Enclosing the natural occupation numbers of chromone

Chromone, C₉H₆O₂, has the SMILES O=c1ccoc2ccccc12, whose order numbers its heavy atoms. It is held planar, with these (y, z) in Å: O1 (−2.20, 1.93), C2 (−1.02, 1.61), C3 (0.09, 2.57), C4 (1.37, 2.16), O5 (1.76, 0.87), C6 (0.80, −0.11), C7 (1.25, −1.44), C8 (0.32, −2.46), C9 (−1.06, −2.18), C10 (−1.49, −0.86), C11 (−0.57, 0.19). Hydrogens lie on the outer bisectors, with C–H = 1.09 Å. Ĥ is the Coulomb Hamiltonian of 8 of its 12 valence π electrons (68 electrons in all are frozen) in 8 orbitals: π₃² π₄² π₅² π₆² of Hartree–Fock (RHF) in 6-31G, and the lowest 4 of the 5 virtual π combinations closest to the STO-3G space. Its rounded integrals define a finite-basis problem, not the continuum one. Energies are in mEh, with totals counted from E(RHF) = −493.823 Eh. The Fock levels are π₃ −509, π₄ −388 (32% on C3), π₅ −361 (29% on C11), π₆ −336 (24% on C9), π₇ 140 (24% on C2), π₈ 194 (26% on C6), π₉ 227 and π₁₀ 346 (24% on C2). Percentages are uncertified weights of orbitals on atoms and, below, of vectors in excitations i → a of the RHF determinant (only the largest are listed).

ψ is the lowest of 1764 ¹A′ states (in Cs), and n₁ ≥ … ≥ n₈ are the eigenvalues of its spin-summed one-electron density matrix. Given sharp floors L under its energy and β under the next level, bound them from the energies E and occupations of trial states φ: configuration interaction truncated by excitation rank. Bounds are rounded outwards. Widths are taken from the printed bounds; other table entries, intermediate steps and diagnostics use unrounded values.

As an exception, sums of occupations come from their rounded bounds. The margin (±) from Weyl's inequality is rounded up.

The second ¹A′ level (47% π₆ → π₇), rounded down, is β = 196. A verified Cholesky factorization of Ĥ − β plus a rank-one term proves that only ψ lies below it (this step needs the whole matrix, and is not timed below). A converged Temple bound gives L ≈ −67.4161. By Eckart, the angle between φ and ψ has sin²θ ≤ (E − L)/(β − L). Half of any orbital's occupation is a probability, sin²α, and no measurement separates two states by more than their angle, so α moves by at most θ. By min–max this holds for each n_k.

CISD lies 4.3321 above L, so θ ≤ arcsin √(4.3321/263.416) ≈ 0.1286. Its n₅ = 0.0509 has α = 0.1603, so ψ's lies between 2 sin²(0.1603 − θ) and 2 sin²(0.1603 + θ), in [0.002, 0.163]. Its n₄ = 1.9514 has α = 1.4143, so ψ's lies between 2 sin²(1.4143 − θ) and 2 sin²(1.4143 + θ), in [1.841, 1.999]. Weyl's inequality with the trace distance gives only n₅ = 0.0509 ± 0.257, which does not even prove it positive. The last column divides by the uncertified true n₅ = 0.0619.
φ | dimension | ms to find φ | E − L | θ ≤ | true θ (uncertified) | n₄ of φ | of ψ | n₅ of φ | of ψ | width/n₅
RHF | 1 | <0.1 | 67.4 | 0.531 | 0.31 | 2 | [1.488, 2] | 0 | [0, 0.512] | 8.3
CISD | 153 | 1 | 4.33 | 0.129 | 0.061 | 1.9514 | [1.841, 1.999] | 0.0509 | [0.002, 0.163] | 2.6
CISDT | 569 | 18 | 3.63 | 0.118 | 0.055 | 1.9500 | [1.850, 1.997] | 0.0527 | [0.004, 0.154] | 2.4
CISDTQ | 1195 | 420 | 0.0988 | 0.0194 | 0.0071 | 1.9415 | [1.927, 1.954] | 0.0615 | [0.048, 0.076] | 0.45
CISDTQ5 | 1611 | 1100 | 0.0639 | 0.0156 | 0.0056 | 1.9414 | [1.930, 1.952] | 0.0616 | [0.051, 0.073] | 0.36
CISDTQ56 | 1747 | 600 | 0.000364 | 0.00118 | 0.00035 | 1.9411 | [1.9403, 1.9420] | 0.0619 | [0.0610, 0.0628] | 0.029

With CISDTQ56's θ ≤ 0.00118:
occupation | φ's natural orbital | in φ | α | in ψ
n₁ | 96% π₃ | 1.9833 | 1.4792 | [1.98282, 1.98368]
n₂ | 72% π₅ | 1.9455 | 1.4049 | [1.9446, 1.9463]
n₃ | 94% π₄ | 1.9441 | 1.4029 | [1.9433, 1.9450]
n₄ | 72% π₆ | 1.9411 | 1.3984 | [1.9403, 1.9420]
n₅ | 60% π₇ | 0.0619 | 0.1768 | [0.0610, 0.0628]
n₆ | 76% π₈ | 0.0558 | 0.1679 | [0.0550, 0.0567]
n₇ | 80% π₉ | 0.0515 | 0.1611 | [0.0507, 0.0523]
n₈ | 80% π₁₀ | 0.0168 | 0.0919 | [0.01641, 0.01728]

The weak occupations, from n₅ on, add up to [0.1831, 0.1891], while 8 less the others gives [0.1830, 0.1890]. Between 0.02 and 1.98, a common rule for choosing active orbitals, lie n₂ to n₇, and provably no others. Lowering L by 0.1 would widen n₅ to [0.049, 0.077], by 1 to [0.026, 0.112] and by 10 to [0, 0.261].